From D towards DQG, one inequality at a time: HCSi⁻, (4e, 4o)

The model geometry is linear, with these bond lengths in Å: Si–C 1.64; C–H 1.09. H is the Coulomb Hamiltonian of 4 electrons in the 4 natural orbitals of a ¹A₁ CASSCF/cc-pVDZ solution, with 9 inner orbitals (7 a₁, 1 b₁, 1 b₂) kept full. This finite model is defined by its integrals in double precision, and its lower bounds say nothing about the continuum.

Orbitals (C2v labels; main atomic weights):
1 (b₁), 2 (b₂): π(Si–C); C 2p 55%, Si 3p 44%
3 (b₁), 4 (b₂): π*(Si–C); Si 3p 54%, C 2p 45%

The determinant Φ with occupations |2200⟩ lies at −327.2705 hartree. E is H's lowest singlet eigenvalue, in millihartree (mEh) from there, and −E will be called the correlation energy. Starting from the D lower bound, how much does each short violated inequality of type Q or G buy?

Energy bounds are rounded outwards (lower ones down, upper ones up). The gaps and percentages that follow come from the printed numbers.

⟨H⟩ is linear in the one- and two-electron density matrices (the moments), so its minimum under conditions that every state obeys is a lower bound, here certified in interval arithmetic. The minimizing moments are called the optimum. With annihilators a, occupations n = a†a and their total N, ⟨B†B⟩ ≥ 0 for any linear combination B of monomials aa (D), a†a† (Q) or a†a (G). The moments are spin-invariant, and obey the sum rules ⟨X(N − 4)⟩ = ⟨XS_z⟩ = 0 for X = 1 or a†a.

Full CI (12 ¹A₁ functions) gives a state Ψ with the leading weights |2200⟩ 0.915, |1111⟩ 0.029, |0220⟩ 0.026, |2002⟩ 0.026, |0022⟩ 0.0035, |2020⟩ 0.00048 and occupations 1.911, 1.911, 0.089, 0.089. Ψ proves E ≤ −65.01 and is numerically exact, so a lower bound's gap to that is its own slack. D gives E ≥ −258.5, a gap of 298% of the correlation energy, and DQG gives E ≥ −67.70 (4.1%, in 0.04 s). Each step below finds a few monomials that expose a violation in the last optimum, imposes the condition on all their combinations (a small block of its matrix), and minimizes again. Progress is given as a share of the way from D to DQG. Moments are uncertified, and those of the D optimum include the occupations 1.685, 1.685, 0.315, 0.315.

Step 1. The optimum violates G on orbitals 1, 2 [π(Si–C)]. Take B₁ = a†₂↑a₁↓ and B₂ = a†₁↑a₂↓.
rounded mean of | Ψ | D
B₁†B₁ = n₁↓(1−n₂↑) = n₁↓ − n₁↓n₂↑ | 0.030 | −0.196
B₂†B₂ = (1−n₁↑)n₂↓ = n₂↓ − n₁↑n₂↓ | 0.030 | −0.196
B₁†B₂ = a†₁↓a₂↑a†₁↑a₂↓ = −a†₁↑a†₁↓a₂↓a₂↑ | −0.007 | 0.647
The last column's −0.196 for B₁ is already impossible, and the cross term makes it worse. For B = B₁ − B₂, ⟨B†B⟩ = −0.196 − 0.196 − 2×0.647 = −1.686, against 0.074 in Ψ. Then E ≥ −242.4, up by 16.1, and 8.4% of the way.

Step 2. The optimum violates Q on orbitals 1, 2 [π(Si–C)]. Take B₁ = a†₁↑a†₂↓ and B₂ = a†₁↓a†₂↑.
rounded mean of | Ψ | after step 1
B₁†B₁ = (1−n₁↑)(1−n₂↓) = 1 − n₁↑ − n₂↓ + n₁↑n₂↓ | 0.015 | −0.079
B₂†B₂ = (1−n₁↓)(1−n₂↑) = 1 − n₁↓ − n₂↑ + n₁↓n₂↑ | 0.015 | −0.079
B₁†B₂ = a₂↓a₁↑a†₁↓a†₂↑ = a†₁↓a†₂↑a₂↓a₁↑ | −0.008 | 0.244
The last column's −0.079 for B₁ is already impossible, and the cross term makes it worse. For B = B₁ − B₂, ⟨B†B⟩ = −0.079 − 0.079 − 2×0.244 = −0.646, against 0.046 in Ψ. Then E ≥ −242.4, with no visible gain.

Step 3. The optimum violates G on orbitals 1, 2 [π(Si–C)] and 3, 4 [π*(Si–C)]. Take B₁ = a†₃↓a₁↓, B₂ = a†₄↑a₂↑ and B₃ = a†₁↑a₃↑.
rounded mean of | Ψ | after step 2
B₁†B₁ = n₁↓(1−n₃↓) = n₁↓ − n₁↓n₃↓ | 0.953 | 0.835
B₂†B₂ = n₂↑(1−n₄↑) = n₂↑ − n₂↑n₄↑ | 0.953 | 0.835
B₃†B₃ = (1−n₁↑)n₃↑ = n₃↑ − n₁↑n₃↑ | 0.042 | 0.165
B₁†B₂ = a†₁↓a₃↓a†₄↑a₂↑ = −a†₁↓a†₄↑a₃↓a₂↑ | 0.018 | 0.000
B₁†B₃ = a†₁↓a₃↓a†₁↑a₃↑ = a†₁↑a†₁↓a₃↓a₃↑ | −0.163 | −0.390
B₂†B₃ = a†₂↑a₄↑a†₁↑a₃↑ = a†₁↑a†₂↑a₄↑a₃↑ | −0.058 | −0.371
For B = B₁ + B₂ + 2B₃, the last column gives ⟨B†B⟩ = 0.835 + 0.835 + 4×0.165 + 2×0.000 − 4×0.390 − 4×0.371 = −0.714, against 1.226 in Ψ. Then E ≥ −218.9, up by 23.5, and 21% of the way.

Step 4. The optimum violates G on orbitals 1, 2 [π(Si–C)] and 3, 4 [π*(Si–C)]. Take B₁ = a†₄↑a₁↓ and B₂ = a†₂↑a₃↓.
rounded mean of | Ψ | after step 3
B₁†B₁ = n₁↓(1−n₄↑) = n₁↓ − n₁↓n₄↑ | 0.925 | 0.712
B₂†B₂ = (1−n₂↑)n₃↓ = n₃↓ − n₂↑n₃↓ | 0.014 | 0.050
B₁†B₂ = a†₁↓a₄↑a†₂↑a₃↓ = −a†₁↓a†₂↑a₄↑a₃↓ | 0.100 | 0.366
In the last column the cross term's size exceeds the Cauchy–Schwarz limit √(0.712×0.050) = 0.189. For B = B₁ − 2B₂, ⟨B†B⟩ = 0.712 + 4×0.050 − 4×0.366 = −0.552, against 0.581 in Ψ. Then E ≥ −205.0, up by 13.9, and 28% of the way.

Step 5. The optimum violates G on orbitals 1, 2 [π(Si–C)] and 3, 4 [π*(Si–C)]. Take B₁ = a†₄↓a₂↓, B₂ = a†₁↑a₃↑ and B₃ = a†₂↑a₄↑.
rounded mean of | Ψ | after step 4
B₁†B₁ = n₂↓(1−n₄↓) = n₂↓ − n₂↓n₄↓ | 0.953 | 0.851
B₂†B₂ = (1−n₁↑)n₃↑ = n₃↑ − n₁↑n₃↑ | 0.042 | 0.175
B₃†B₃ = (1−n₂↑)n₄↑ = n₄↑ − n₂↑n₄↑ | 0.042 | 0.149
B₁†B₂ = a†₂↓a₄↓a†₁↑a₃↑ = a†₁↑a†₂↓a₄↓a₃↑ | −0.100 | −0.319
B₁†B₃ = a†₂↓a₄↓a†₂↑a₄↑ = a†₂↑a†₂↓a₄↓a₄↑ | −0.163 | −0.339
B₂†B₃ = a†₃↑a₁↑a†₂↑a₄↑ = −a†₂↑a†₃↑a₄↑a₁↑ | 0.032 | −0.078
For B = B₁ + B₂ + B₃, the last column gives ⟨B†B⟩ = 0.851 + 0.175 + 0.149 − 2×0.319 − 2×0.339 − 2×0.078 = −0.297, against 0.575 in Ψ. Then E ≥ −179.7, up by 25.3, and 41% of the way.

Step 6. The optimum violates G on orbitals 1, 2 [π(Si–C)] and 3, 4 [π*(Si–C)]. Take B₁ = a†₃↑a₂↓ and B₂ = a†₁↑a₄↓.
rounded mean of | Ψ | after step 5
B₁†B₁ = n₂↓(1−n₃↑) = n₂↓ − n₂↓n₃↑ | 0.925 | 0.802
B₂†B₂ = (1−n₁↑)n₄↓ = n₄↓ − n₁↑n₄↓ | 0.014 | 0.023
B₁†B₂ = a†₂↓a₃↑a†₁↑a₄↓ = −a†₁↑a†₂↓a₄↓a₃↑ | 0.100 | 0.271
In the last column the cross term's size exceeds the Cauchy–Schwarz limit √(0.802×0.023) = 0.136. For B = B₁ − 2B₂, ⟨B†B⟩ = 0.802 + 4×0.023 − 4×0.271 = −0.190, against 0.581 in Ψ. Then E ≥ −169.5, up by 10.2, and 47% of the way.

Step 7. The optimum violates G on orbitals 3, 4 [π*(Si–C)]. Take B₁ = a†₄↓a₃↓ and B₂ = a†₃↑a₄↑.
rounded mean of | Ψ | after step 6
B₁†B₁ = n₃↓(1−n₄↓) = n₃↓ − n₃↓n₄↓ | 0.038 | 0.063
B₂†B₂ = (1−n₃↑)n₄↑ = n₄↑ − n₃↑n₄↑ | 0.038 | 0.002
B₁†B₂ = a†₃↓a₄↓a†₃↑a₄↑ = a†₃↑a†₃↓a₄↓a₄↑ | 0.007 | 0.127
In the last column the cross term's size exceeds the Cauchy–Schwarz limit √(0.063×0.002) = 0.011. For B = B₁ − B₂, ⟨B†B⟩ = 0.063 + 0.002 − 2×0.127 = −0.189, against 0.062 in Ψ. Then E ≥ −168.1, up by 1.4, and 47% of the way.

Step 8. The optimum violates G on orbitals 1, 2 [π(Si–C)]. Take B₁ = a†₁↑a₂↑ and B₂ = a†₂↓a₁↓.
rounded mean of | Ψ | after step 7
B₁†B₁ = (1−n₁↑)n₂↑ = n₂↑ − n₁↑n₂↑ | 0.038 | 0.066
B₂†B₂ = n₁↓(1−n₂↓) = n₁↓ − n₁↓n₂↓ | 0.038 | 0.004
B₁†B₂ = a†₂↑a₁↑a†₂↓a₁↓ = a†₂↑a†₂↓a₁↓a₁↑ | 0.007 | −0.081
In the last column the cross term's size exceeds the Cauchy–Schwarz limit √(0.066×0.004) = 0.016. For B = B₁ + B₂, ⟨B†B⟩ = 0.066 + 0.004 − 2×0.081 = −0.092, against 0.090 in Ψ. Then E ≥ −167.9, up by 0.2, and 47% of the way.

Step 9. The optimum violates G on orbitals 1, 2 [π(Si–C)] and 3, 4 [π*(Si–C)]. Take B₁ = a†₃↓a₁↓, B₂ = a†₁↑a₃↑ and B₃ = a†₂↓a₄↓.
rounded mean of | Ψ | after step 8
B₁†B₁ = n₁↓(1−n₃↓) = n₁↓ − n₁↓n₃↓ | 0.953 | 0.828
B₂†B₂ = (1−n₁↑)n₃↑ = n₃↑ − n₁↑n₃↑ | 0.042 | 0.172
B₃†B₃ = (1−n₂↓)n₄↓ = n₄↓ − n₂↓n₄↓ | 0.042 | 0.110
B₁†B₂ = a†₁↓a₃↓a†₁↑a₃↑ = a†₁↑a†₁↓a₃↓a₃↑ | −0.163 | −0.231
B₁†B₃ = a†₁↓a₃↓a†₂↓a₄↓ = a†₁↓a†₂↓a₄↓a₃↓ | −0.058 | −0.294
B₂†B₃ = a†₃↑a₁↑a†₂↓a₄↓ = −a†₂↓a†₃↑a₄↓a₁↑ | 0.018 | −0.050
For B = B₁ + B₂ + 2B₃, the last column gives ⟨B†B⟩ = 0.828 + 0.172 + 4×0.110 − 2×0.231 − 4×0.294 − 4×0.050 = −0.398, against 0.677 in Ψ. Then E ≥ −154.8, up by 13.1, and 54% of the way.

Step 10. The optimum violates G on orbitals 1, 2 [π(Si–C)] and 3, 4 [π*(Si–C)]. Take B₁ = a†₃↑a₁↑, B₂ = a†₃↓a₁↓ and B₃ = a†₂↑a₄↑.
rounded mean of | Ψ | after step 9
B₁†B₁ = n₁↑(1−n₃↑) = n₁↑ − n₁↑n₃↑ | 0.953 | 0.882
B₂†B₂ = n₁↓(1−n₃↓) = n₁↓ − n₁↓n₃↓ | 0.953 | 0.882
B₃†B₃ = (1−n₂↑)n₄↑ = n₄↑ − n₂↑n₄↑ | 0.042 | 0.102
B₁†B₂ = a†₁↑a₃↑a†₃↓a₁↓ = −a†₁↑a†₃↓a₃↑a₁↓ | 0.011 | 0.001
B₁†B₃ = a†₁↑a₃↑a†₂↑a₄↑ = a†₁↑a†₂↑a₄↑a₃↑ | −0.058 | −0.245
B₂†B₃ = a†₁↓a₃↓a†₂↑a₄↑ = a†₁↓a†₂↑a₄↑a₃↓ | −0.100 | −0.279
For B = B₁ + B₂ + 3B₃, the last column gives ⟨B†B⟩ = 0.882 + 0.882 + 9×0.102 + 2×0.001 − 6×0.245 − 6×0.279 = −0.460, against 1.358 in Ψ. Then E ≥ −148.7, up by 6.1, and 58% of the way.

Some later steps, taken in the same way:
step | type | the block's lowest eigenvalue | E ≥ | of the way | gap over −E
15 | Q | −0.025 | −142.9 | 61% | 120%
20 | G | −0.0097 | −141.9 | 61% | 118%
30 | G | −0.0012 | −141.4 | 61% | 118%
39 | G | −0.000003 | −141.4 | 61% | 118%

At step 10, withdrawing the block of step 1, 2, 3, 4, 5, 6, 7, 8, 9 or 10 would cost 9.2, under 0.1, 1.5, 3.2, 46.7, 0.8, 1.0, under 0.1, 14.8 or 6.1 mEh. After step 39 the search finds nothing more to add. After step 39, the whole matrices still have an eigenvalue of −0.031 in Q and −0.29 in G.